The vertical singlet–triplet gap of HSBr, by partitioning

HSBr lies in the yz plane, with z pointing from S to Br and H on the +y side. It has S–H = 1.36 Å, S–Br = 2.24 Å and ∠HSBr = 95°. Ĥ is the Coulomb Hamiltonian of 14 electrons (38 more are frozen) in 9 orbitals: 15a′² 16a′² 17a′² 18a′² 6a″² 19a′² 7a″² of Hartree–Fock (RHF) in cc-pVDZ, and the 2 virtual combinations closest to the STO-3G space. Its rounded integrals define a finite-basis problem, not the continuum one. Energies are in mEh, with totals counted from E(RHF) = −2970.489 Eh. The Fock levels are 15a′ −1070 (59% on Br), 16a′ −920 (48% on S), 17a′ −584 (54% on S), 18a′ −497 (51% on Br), 6a″ −477 (61% on Br), 19a′ −425 (88% on Br), 7a″ −373 (59% on S), 20a′ 123 (57% on S) and 21a′ 370 (51% on H). Percentages are uncertified weights of orbitals on atoms and, below, of vectors in excitations i → a of the RHF determinant (only the largest are listed). The active orbitals are then relaxed to minimize the mean energy of the two states below (CASSCF), and keep their names.

Bound G = E(triplet) − E(singlet) between the lowest states of each spin in these orbitals (labels in Cs), from growing sets of perturbatively selected configurations. Bounds are rounded outwards. Widths are taken from the printed bounds; other table entries, intermediate steps and diagnostics use unrounded values.

As an exception, the bounds on G come from the printed bounds on the two energies. The Ritz bound U is rounded up.

Each set starts from the heaviest configuration in its spin's lowest state, as found by an untimed diagonalization. The kept configurations give a Ritz bound U, with residual r. Replacing Ĥ's block among the others by anything smaller gives a lower bound, as a small Schur complement. Two choices are a flat floor q, and a scaled diagonal U + κ(D − U), with D each configuration's mean energy. The best q and κ are found from that whole block, and proved by Cholesky factorizations. For small r, the scaled bound is usually about U − e₂/κ, where e₂ = Σr²/(D − U) is the second-order correction.

The singlet (302 ¹A′ states) starts from RHF's occupations. Its largest second-order terms are 12.7 (18a′² → 20a′²), 8.34 (17a′² → 21a′²) and 2.31 (17a′ 18a′ → 20a′²). With a residual norm of 207.40 and q = 143, the flat bound is 72.46 − √(70.54² + 207.40²) ≈ −146.7.
kept | ms | U | ‖r‖ | q | flat bound | e₂ | κ | scaled bound | state that limits κ
1 | 20 | 2.0 | 207 | 143 | −146.7 | 41.6 | 0.45 | −75.2 | 64% 19a′ → 20a′
4 | 19 | −19.3 | 153 | 148 | −112.1 | 17.9 | 0.49 | −54.1 | 57% 19a′ → 20a′
12 | 18 | −27.8 | 120 | 291 | −70.1 | 9.64 | 0.58 | −44.6 | 11% 6a″ 19a′ 7a″ → 20a′² 21a′
31 | 18 | −34.6 | 67.9 | 338 | −48.1 | 2.80 | 0.59 | −39.6 | 18% 6a″ 19a′ 7a″ → 20a′² 21a′
68 | 21 | −37.19 | 31.5 | 347 | −40.34 | 0.490 | 0.60 | −38.07 | 19% 6a″ 19a′ 7a″ → 20a′² 21a′
136 | 33 | −37.634 | 11.4 | 358 | −38.017 | 0.0562 | 0.62 | −37.730 | 19% 6a″ 19a′ 7a″ → 20a′² 21a′
With 68 kept, the scaled bound is 0.38 under the uncertified −37.693, and the flat one 2.6. Plain U − e₂ is no bound: with 4 kept it gives −37.2, above that −37.693.

The triplet (308 ³A″ states) starts from 7a″ → 20a′. Its largest second-order terms are 12.9 (18a′ 6a″ → 20a′²), 8.37 (17a′² 7a″ → 20a′ 21a′²) and 2.82 (6a″ → 20a′). With a residual norm of 186.06 and q = 156, the flat bound is 126.35 − √(29.65² + 186.06²) ≈ −62.1.
kept | ms | U | ‖r‖ | q | flat bound | e₂ | κ | scaled bound | state that limits κ
1 | 19 | 96.7 | 186 | 156 | −62.1 | 39.9 | 0.34 | 13.1 | 77% 6a″ → 20a′
4 | 18 | 75.0 | 138 | 229 | −8.2 | 15.7 | 0.48 | 44.0 | 56% 19a′ 7a″ → 20a′²
13 | 17 | 69.3 | 120 | 281 | 12.3 | 10.3 | 0.52 | 49.7 | 48% 7a″ → 21a′
32 | 18 | 65.3 | 98.2 | 281 | 20.6 | 6.08 | 0.56 | 54.1 | 16% 19a′ 7a″ → 20a′ 21a′
69 | 22 | 60.5 | 51.3 | 282 | 42.6 | 1.61 | 0.57 | 57.3 | 14% 19a′² 7a″ → 20a′² 21a′
141 | 35 | 58.90 | 22.7 | 728 | 57.95 | 0.278 | 0.65 | 58.41 | 21% 6a″ 19a′² → 20a′² 21a′
With 69 kept, the scaled bound is 1.3 under the uncertified 58.594, and the flat one 16. Plain U − e₂ is no bound: with 4 kept it gives 59.3, above that 58.594. Ignoring the signs outside the kept 69, as Gershgorin's discs do, would cut κ from 0.57 to −0.24.

Factorizations show that no other symmetry of either spin in this space falls below its bound. Row by row, with the better lower bound, G lies in [11.1, 171.9], [63.3, 129.1], [77.5, 113.9], [88.7, 104.9], [94.49, 98.57] and [96.044, 96.630]. The last is [2.613, 2.630] eV, with a width of 0.61% of the uncertified |G| = 96.29 mEh. In this space the singlet is lower, as row 1 is the first to show.

Varying ∠HSBr, with new orbitals and about 45% kept:
∠HSBr | singlet | energy | triplet | energy | G
90° | ¹A′, 96% RHF's occupations | [−36.978, −36.896] | ³A″, 94% 7a″ → 20a′ | [58.74, 59.15] | [95.636, 96.128]
95° | ¹A′, 96% RHF's occupations | [−37.730, −37.634] | ³A″, 94% 7a″ → 20a′ | [58.41, 58.90] | [96.044, 96.630]
110° | ¹A′, 96% RHF's occupations | [−31.88, −31.74] | ³A″, 94% 7a″ → 20a′ | [58.74, 59.41] | [90.48, 91.29]
130° | ¹A′, 95% RHF's occupations | [−7.78, −7.55] | ³A″, 93% 7a″ → 20a′ | [57.60, 58.29] | [65.15, 66.07]
150° | ¹A′, 93% RHF's occupations | [31.13, 31.37] | ³A″, 93% 7a″ → 20a′ | [60.19, 60.91] | [28.82, 29.78]
170° | ¹A′, 84% RHF's occupations | [79.70, 80.07] | ³A″, 93% 7a″ → 20a′ | [72.56, 73.04] | [−7.51, −6.66]

So G has opposite signs at 150° and 170°.